5 + 4 unequal charges on the sphere S² with the Riesz repulsion 1/r²

9 classical particles lie on the unit sphere in ℝ³: 5 of kind A with charge q = 1 and 4 of kind B with charge q = 6. A pair at chord distance r has the energy qq′ times 1/r². Enclose the lowest total energy E₀.

Bounds are rounded outwards (lower ones down, upper ones up). Unless stated otherwise, gaps come from the printed bounds.

With t = x·y = 1 − r²/2, two unit charges have f(t) = 1/(2 − 2t). The zonal polynomials of S² are P₁ = t, P₂ = (3t² − 1)/2, P₃ = (5t³ − 3t)/2, P₄ = (35t⁴ − 30t² + 3)/8, … By the addition theorem, Σ_ij z_i z_j P_k(t_ij) ≥ 0 for any weights z.

First take z = q. Then any h = Σ c_k P_k ≤ f with c₁, c₂, … ≥ 0 gives E₀ ≥ [841c₀ − 149h(1)]/2, as Σq = 29 and Σq² = 149. That is the Delsarte–Yudin problem for M = 841/149 ≈ 5.644 equal particles. If their low multipoles vanished, a particle's partners would have Σ t^j = M⟨t^j⟩ − 1, with the uniform average ⟨t^j⟩, that is −1, 0.8814, −1, … The best h of degree m touches f at the nodes t of their Gauss or Radau rule, with weights w, and proves 74.5 Σ w f. The table uses the unrounded t and w.
m | t (w) | f(t) | lower bound
1 | −0.215 (4.64) | 0.4114 | 142.3
2 | −1 (0.88), −0.033 (3.77) | 0.2500, 0.4842 | 152.23

A single h touches f at the same t for all pairs, whatever their charges. Instead give pairs of the kinds a and b their own h_ab = c_ab + Σ G_k[a, b] P_k ≤ f. If the matrices G_k are positive semidefinite, each multipole term T_k = ½ Σ_ij q_i q_j G_k[a_i, a_j] P_k(t_ij) is nonnegative, and E is a constant plus Σ_pairs qq′(f − h_ab) + Σ T_k. A certificate of degree 3, checked in interval arithmetic, is
h_AA = 0.73484 + 1.1317 P₁ + 0.9777 P₂ + 0.5988 P₃
h_AB = 0.6848 + 0.7273 P₁ + 0.3992 P₂ + 0.1133 P₃
h_BB = 0.57582 + 0.4675 P₁ + 0.163 P₂ + 0.0215 P₃
The G_k pass an exact positivity test, with determinants 0.00010, 4.5×10⁻⁶, 3.7×10⁻⁵. The constant is qq′c_ab for each pair, less ½q² Σ_k G_k[a, a] for each particle:
E₀ ≥ 10 × 0.73484 + 120 × 0.6848 + 216 × 0.57582 − 2.5 × 2.7082 − 72 × 0.652 = 160.18702.

Semidefinite programs give the best certificates. The middle columns are the dual optimum's nearest shell with at least 0.05 partners, as t (partners), and are uncertified.
degree | A around A | A around B | B around B | lower bound | seconds
1 | 0.097 (4) | −0.083 (5) | −0.3 (3) | 143.9 | 0.09
2 | 0.444 (2.08) | 0.184 (4.22) | −0.199 (2.5) | 156.65 | 0.1
3 | 0.647 (1.33) | 0.275 (3.71) | −0.224 (2.59) | 160.20 | 0.2
4 | 0.658 (1.25) | 0.285 (3.64) | −0.225 (2.6) | 160.54 | 0.2
7 | 0.632 (0.96) | 0.317 (3.53) | −0.19 (2.2) | 161.239 | 0.4
14 | 0.631 (0.96) | 0.317 (3.53) | −0.191 (2.21) | 161.239 | 0.8

The best of 800 numerical descents (point group C2v) has its nearest pairs in these ranges (up to four in a row).
pairs | t (partners) | energy of all such pairs
A around A | 0.68 (0.8), 0.35 (0.4), −0.07 (0.4), −0.56 (1.6) | 6.2200
A around B | 0.37 to 0.35 (2), 0.25 to 0.24 (1.5), −0.45 (0.5), −0.82 (0.5) | 71.5725
B around B | −0.15 (2), −0.6 (0.5), −0.76 (0.5) | 83.8275
So 161.239 ≤ E₀ ≤ 161.620. Relative to the upper bound, the gap is 5.8% with a single h of degree 2, and with matrices 11% at degree 1, 3.1% at 2, 0.88% at 3, 0.67% at 4, 0.24% at 7 and 0.24% at 14.

From unrounded values, the last gap comes from f − h on AB pairs (29%), T₆ (20%), T₅ (19%), f − h on AA pairs (11%) and other terms, each no larger (21% in all). In the degree-14 certificate, the top eigenvectors of G₁, G₂, …, times the charges, weight a B 3.63, 2.34, 1, −0.29, −1.31, −1.69 times as much as an A, against the charge ratio 6.